A ring of 16 squares around 1/6 of a flux quantum

A B C · ·
D ○ E F G
H ○ ○ ○ I
J K L M N
O P · · ·

A flux f = 1/6 threads the hole ○, and the lettered unit squares are field-free, with Neumann walls. Bound the lowest eigenvalue λ₁ of the continuum magnetic Laplacian.

Bounds, including those on the difference between two levels, are rounded outwards (lower ones down, upper ones up). Gaps and that difference come from the printed bounds.

For an upper bound, let ψ have constant modulus, and let its phase change only across the strips from the hole to the outside: B, D, F, H, I, L and M of length 1; CE and KP of length 2; EFG of length 3. They cross at right angles in E and F, and add like resistors, to Σ1/length = 25/3, so λ₁ ≤ (π/3)²/(16×25/3) ≤ 0.00823.

From below, split ψ into its means on the squares and a remainder, which costs at least π². That gives 1/λ₁ ≤ 1/a + 1/π², where a is the lowest level of the squares' graph Laplacian, with the phase π/3 on JK and OP. Less 0.00497, that matrix has these Gaussian pivots:

square | neighbours | diagonal | pivot
A | B D | 1.99503 | 1.995
B | A C | 1.99503 | 1.494
C | B E | 1.99503 | 1.326
D | A H | 1.99503 | 1.241
E | C F | 1.99503 | 1.189
F | E G | 1.99503 | 1.154
G | F I | 1.99503 | 1.128
H | D J | 1.99503 | 1.109
I | G N | 1.99503 | 1.093
J | H K O | 2.99503 | 2.080
K | J L P | 2.99503 | 2.514
L | K M | 1.99503 | 1.597
M | L N | 1.99503 | 1.369
N | I M | 1.99503 | 0.333
O | J P | 1.99503 | 1.336
P | K O | 1.99503 | 1.9×10⁻⁵

All 16 are positive, so a > 0.00497 and λ₁ ≥ 0.00496. On Crouzeix–Raviart triangles of diameter h:

h | edges | Liu's bound | linear Ritz | gap/Ritz | time
1 | 111 | 0.00555 | 0.00690 | 20% | 10 ms
1/2 | 414 | 0.00587 | 0.00641 | 8.4% | 20 ms
1/4 | 1596 | 0.00601 | 0.00624 | 3.7% | 40 ms
1/8 | 6264 | 0.006077 | 0.006163 | 1.4% | 0.2 s

Given Liu's bound on a higher level, Lehmann–Goerisch with quartic elements encloses two.

f | graph bound | given | λ₁ | λ₂ | strips' bound
1/16 | 0.000699 | λ₃ ≥ 0.259 | 0.0008619 to 0.0008620 | 0.1750 to 0.1751 | 3π²/25600 ≤ 0.00116
1/8 | 0.00278 | λ₃ ≥ 0.278 | 0.003444 to 0.003445 | 0.1586 to 0.1587 | 3π²/6400 ≤ 0.00463
1/6 | 0.00496 | λ₃ ≥ 0.294 | 0.006118 to 0.006119 | 0.1461 to 0.1462 | π²/1200 ≤ 0.00823
1/4 | 0.0110 | λ₃ ≥ 0.327 | 0.01372 to 0.01373 | 0.1207 to 0.1208 | 3π²/1600 ≤ 0.0186
3/8 | 0.0246 | λ₃ ≥ 0.374 | 0.03059 to 0.03060 | 0.08565 to 0.08566 | 27π²/6400 ≤ 0.0417
7/16 | 0.0326 | λ₃ ≥ 0.391 | 0.04107 to 0.04109 | 0.07050 to 0.07051 | 147π²/25600 ≤ 0.0567
1/2 | 0.0382 | λ₃ ≥ 0.397 | 0.04910 to 0.04911 | 0.06091 to 0.06093 | 3π²/400 ≤ 0.0741

At f = 1/2 they avoid crossing by 0.0118 to 0.0119, and the lower quartic state has these probabilities, in percent and uncertified:

 4.9  2.7  1.0    ·    ·
 7.2    ○  0.3  0.1  0.8
10.0    ○    ○    ○  2.4
12.0 11.8  9.8  6.8  4.5
13.0 12.7    ·    ·    ·